Hydrogen in a spherical cavity with a harmonic potential: Temple and Lehmann bounds

In atomic units, H = −½∇² − 1/r + 0.005r² acts in the 3D continuum region r < 4, with ψ = 0 at r = 4. Enclose E, the second level with ℓ = 2. Levels are counted within that sector.

Bounds, including intermediate ones, are rounded outwards (lower ones down, upper ones up). Gaps and percentages come from the printed numbers.

If E < ρ ≤ E₃, the third level, then (H − E)(H − ρ) ≥ 0. That gives Temple's E ≥ ⟨H⟩ − variance/(ρ − ⟨H⟩) whenever ⟨H⟩ < ρ. The term 0.005r² is at least 0. Removing the wall at r = 4 lowers every level, to the Coulomb level n = 2 + 3 = 5, so E₃ ≥ −1²/(2·5²) = −0.02000. A share 0.11 of the kinetic energy holds −1/r above its level n = 3, −(1/18)/0.11. The other 0.89 sees the empty cavity, whose third level exceeds 4.745, so E₃ ≥ 0.89·4.745 − (1/18)/0.11 ≥ 3.717. The tangent 1/r ≤ (19/32)/r² + 8/19 turns the empty cavity's Bessel order 5/2 into 9/4. That function's third positive zero exceeds 11.972, so E₃ ≥ 11.972²/32 − 8/19 ≥ 4.057. Rounding down, take ρ = 4.

Put r = 4x and write the radial function as r² f(x). On 0 < x < 1,
  Hf = [−25x f″ − 150f′ − (200 − 64x³)f]/(800x).
The measure is x⁶ dx, and f needs f(1) = 0. The first three basis functions are
  f₁ = 1 − x,  Hf₁ = −(1/16)/x + 1/4 + (2/25)x² − (2/25)x³
  f₂ = x − x²,  Hf₂ = −(3/16)/x + 3/16 + (1/4)x + (2/25)x³ − (2/25)x⁴
  f₃ = x² − x³,  Hf₃ = −7/16 + ½x + (1/4)x² + (2/25)x⁴ − (2/25)x⁵
i, j | ⟨fᵢ, fⱼ⟩ | ⟨fᵢ, Hfⱼ⟩ | ⟨Hfᵢ, Hfⱼ⟩
1, 1 | 1/252 | 4349/1386000 | 6939817/1441440000
1, 2 | 1/360 | 27469/11088000 | ≈0.00512718566
2, 2 | 1/495 | 30659/14414400 | ≈0.00585227162
1, 3 | 1/495 | 8249/4118400 | ≈0.00532133727
2, 3 | 1/660 | 17539/9609600 | ≈0.00631733107
3, 3 | 1/858 | 58987/36036000 | ≈0.00701572536

The 2×2 secular equation ε² − 3.38040ε + 1.78526 ≈ 0 has roots 0.65506 and 2.7254 (rounded up), so E ≤ 2.7254. Lehmann's vector, which maximizes the Temple bound, is near
  f = 2f₁ − f₂ = 2 − 3x + x²,
  Hf = (1/16)/x + 5/16 − (1/4)x + (4/25)x² − (6/25)x³ + (2/25)x⁴,
with ⟨H⟩ = 343693/488800 ≈ 0.7031 and variance 0.1841. Subtracting 0.1841/3.297 ≈ 0.0558 gives E ≥ 0.6473.
The 3×3 secular equation ε³ − 8.75363ε² + 17.9285ε − 8.26502 ≈ 0 has roots 0.65454, 2.1076 and 5.9916 (rounded up), so E ≤ 2.1076. Lehmann's vector is near
  f = 23f₁ − 57f₂ + 32f₃ = 23 − 80x + 89x² − 32x³,
  Hf = (37/4)/x − 303/16 + (7/4)x + (246/25)x² − (32/5)x³ + (178/25)x⁴ − (64/25)x⁵,
with ⟨H⟩ = 741539/350400 ≈ 2.11626 and variance 0.09325. Subtracting 0.09325/1.884 ≈ 0.04950 gives E ≥ 2.0667.

More polynomials close the gap, which is given relative to Δ = E₃ − E ≈ 2.09:
functions | Ritz upper | Temple with Ritz's vector | Lehmann lower | gap/Δ | seconds
2 | 2.8 | −2.8 | 0.6 | 1.1 | 0.002
3 | 2.108 | 2.024 | 2.069 | 0.019 | 0.003
4 | 2.108 | 2.008 | 2.070 | 0.018 | 0.005
5 | 2.09822 | 2.09550 | 2.09765 | 2.7e-4 | 0.006
7 | 2.0981465 | 2.0981222 | 2.0981399 | 3.2e-6 | 0.01
9 | 2.098146022 | 2.098145946 | 2.098146000 | 1.1e-8 | 0.02

The lower bound that each floor gives, with three functions (the last is min Hψ/ψ for a polynomial with two nodes):
floor | ρ | Lehmann
free atom | −0.02 | no bound
shared kinetic energy | 3.717 | 2.0617
inverse-square tangent | 4.057 | 2.0709
local energy | 4.18 | 2.0735
At ρ = 4, raising the lower bound from 2.069 to 2.098146000 closes 75% of the 3-function gap.

Local-energy bounds on the lowest level at four values of ℓ:
ℓ | lower | upper
0 | −0.4721 | −0.4720
1 | 0.1692 | 0.1693
2 | 0.6542 | 0.6543
3 | 1.1807 | 1.1808
So E lies above the lowest levels of ℓ = 0, 1, 2 and 3.